Two charged anyons with statistics parameter 1/3 in a trap, between two solvable couplings

Two anyons in a plane gain the phase exp(iπα), α = 1/3, on exchange, and their wavefunction vanishes at contact. They have H = ½(p₁² + p₂² + r₁² + r₂²) + V in oscillator units, with V = 15/r at distance r. E is the lowest level with relative angular momentum −2 + α and an unexcited centre of mass.

Bounds are rounded outwards (lower ones down, upper ones up), and λ's fraction of the way between the solvable couplings is rounded down. Relative errors come from the printed numbers.

Write the state as f(r) times the free r^(5/3) exp(−r²/4). On f, H = 11/3 + K + V, and means ⟨…⟩ have the weight r^(13/3) exp(−r²/2). Here Krᵏ = k rᵏ − k(k + 10/3) rᵏ⁻². With V = λ/r and ε = E − 11/3, f = Σcₖrᵏ needs k(k + 10/3)cₖ = λcₖ₋₁ + (k − 2 − ε)cₖ₋₂, with c₀ = 1.

To end at degree 5 the series needs ε = 5, and then c₁ = (3/13)λ, c₂ = −15/32 + (9/416)λ², c₃ = −(579/7904)λ + (9/7904)λ³, c₄ = 135/2816 − (63/13376)λ² + (27/695552)λ⁴, c₅ = (405747/86944000)λ − (729/4347200)λ³ + (81/86944000)λ⁵ and c₆ = −135/157696 + (815247/4868864000)λ² − (27/7321600)λ⁴ + (81/4868864000)λ⁶. The largest zero of c₆, λ ≈ 12.6971, gives the nodeless ground state f ≈ 1 + 2.930r + 3.019r² + 1.401r³ + 0.2975r⁴ + 0.02343r⁵.

To end at degree 6 the series needs ε = 6, and then c₁ = (3/13)λ, c₂ = −9/16 + (9/416)λ², c₃ = −(357/3952)λ + (9/7904)λ³, c₄ = 27/352 − (2097/347776)λ² + (27/695552)λ⁴, c₅ = (90693/10868000)λ − (1971/8694400)λ³ + (81/86944000)λ⁵, c₆ = −27/9856 + (443511/1217216000)λ² − (189/34777600)λ⁴ + (81/4868864000)λ⁶ and c₇ = −(919917/6003088000)λ + (2158353/264135872000)λ³ − (3321/37733696000)λ⁵ + (243/1056543488000)λ⁷. The largest zero of c₇, λ ≈ 15.8849, gives likewise f ≈ 1 + 3.666r + 4.897r² + 3.129r³ + 1.027r⁴ + 0.1662r⁵ + 0.01046r⁶.

ε(λ) is concave, being a minimum of linear functions, and λ = 15 lies at least 0.72241 of the way from 12.6971 to 15.8849, so ε ≥ 5 + 0.72241 ≥ 5.7224. The two exact states, used as trial states, give the tangents 5 + 2.3029 × 0.32389 ≤ 5.7459 and 6 − 0.8849 × 0.30427 ≤ 5.7308, whose slopes are their means of 1/r. The chord can be rescaled. Give the first problem 0.28 of the relative kinetic energy and 0.27 of the trap, and the second the rest. They use 12.6971(0.28³ × 0.27)^¼ + 15.8849(0.72³ × 0.73)^¼ ≈ 14.9996 of λ, so ε ≥ (23/3)√(0.28 × 0.27) + (26/3)√(0.72 × 0.73) − 8/3 ≥ 5.7245.

At λ = 15 itself, take ε = 5.721, the best from a scan, and stop at degree 6, working with exact coefficients and rounding only for display:
f ≈ 1 + (45/13)r + 4.3314r² + 2.5595r³ + 0.75936r⁴ + 0.10623r⁵ + 0.0051169r⁶
(K + V − 5.721)f ≈ 0.0001635r⁵ + 0.001428r⁶.
Both are positive, so Barta gives ε ≥ 5.721.
With 5.843 and degree 5:
f ≈ 1 + (45/13)r + 4.3200r² + 2.5282r³ + 0.72686r⁴ + 0.089166r⁵
(K + V − 5.843)f ≈ −0.002120r⁴ − 0.07517r⁵.
Their signs differ everywhere, so the mean energy is lower and ε ≤ 5.843.

⟨Krᵏ⟩ = 0 and ⟨r⟩ = μ = √2 Γ(19/6)/Γ(8/3) ≈ 2.204228 give ⟨r²⟩ = 16/3, ⟨r³⟩ = (19/3)μ, ⟨r⁴⟩ = 352/9, ⟨r⁵⟩ = (475/9)μ, ⟨r⁶⟩ = 9856/27, ⟨r⁷⟩ = (14725/27)μ and ⟨r⁸⟩ = 335104/81, and so on. So Barta's unrounded f has ⟨f²⟩ ≈ 25108, mean 5.721 + 0.007575601 and variance 1.5277×10⁻⁵. The series ends at degree 7 with one change of sign at λ ≈ 13.33, where the second level is therefore at least 7, and it rises with λ, so Temple subtracts 1.5277×10⁻⁵/(7 − 5.728575601).

Against the estimate ε ≈ 5.72856708 from 14 powers:
method | ε | relative error
chord | ≥ 5.7224 | 0.11%
rescaled chord | ≥ 5.7245 | 0.071%
series of degree 6 | ≥ 5.721 | 0.13%
Temple | ≥ 5.7285635 | 6.2×10⁻⁵%
better tangent | ≤ 5.7308 | 0.039%
series of degree 5 | ≤ 5.843 | 2.0%
mean of Barta's f | ≤ 5.7285757 | 0.00015%
Hence 9.3952301 ≤ E ≤ 9.3952424.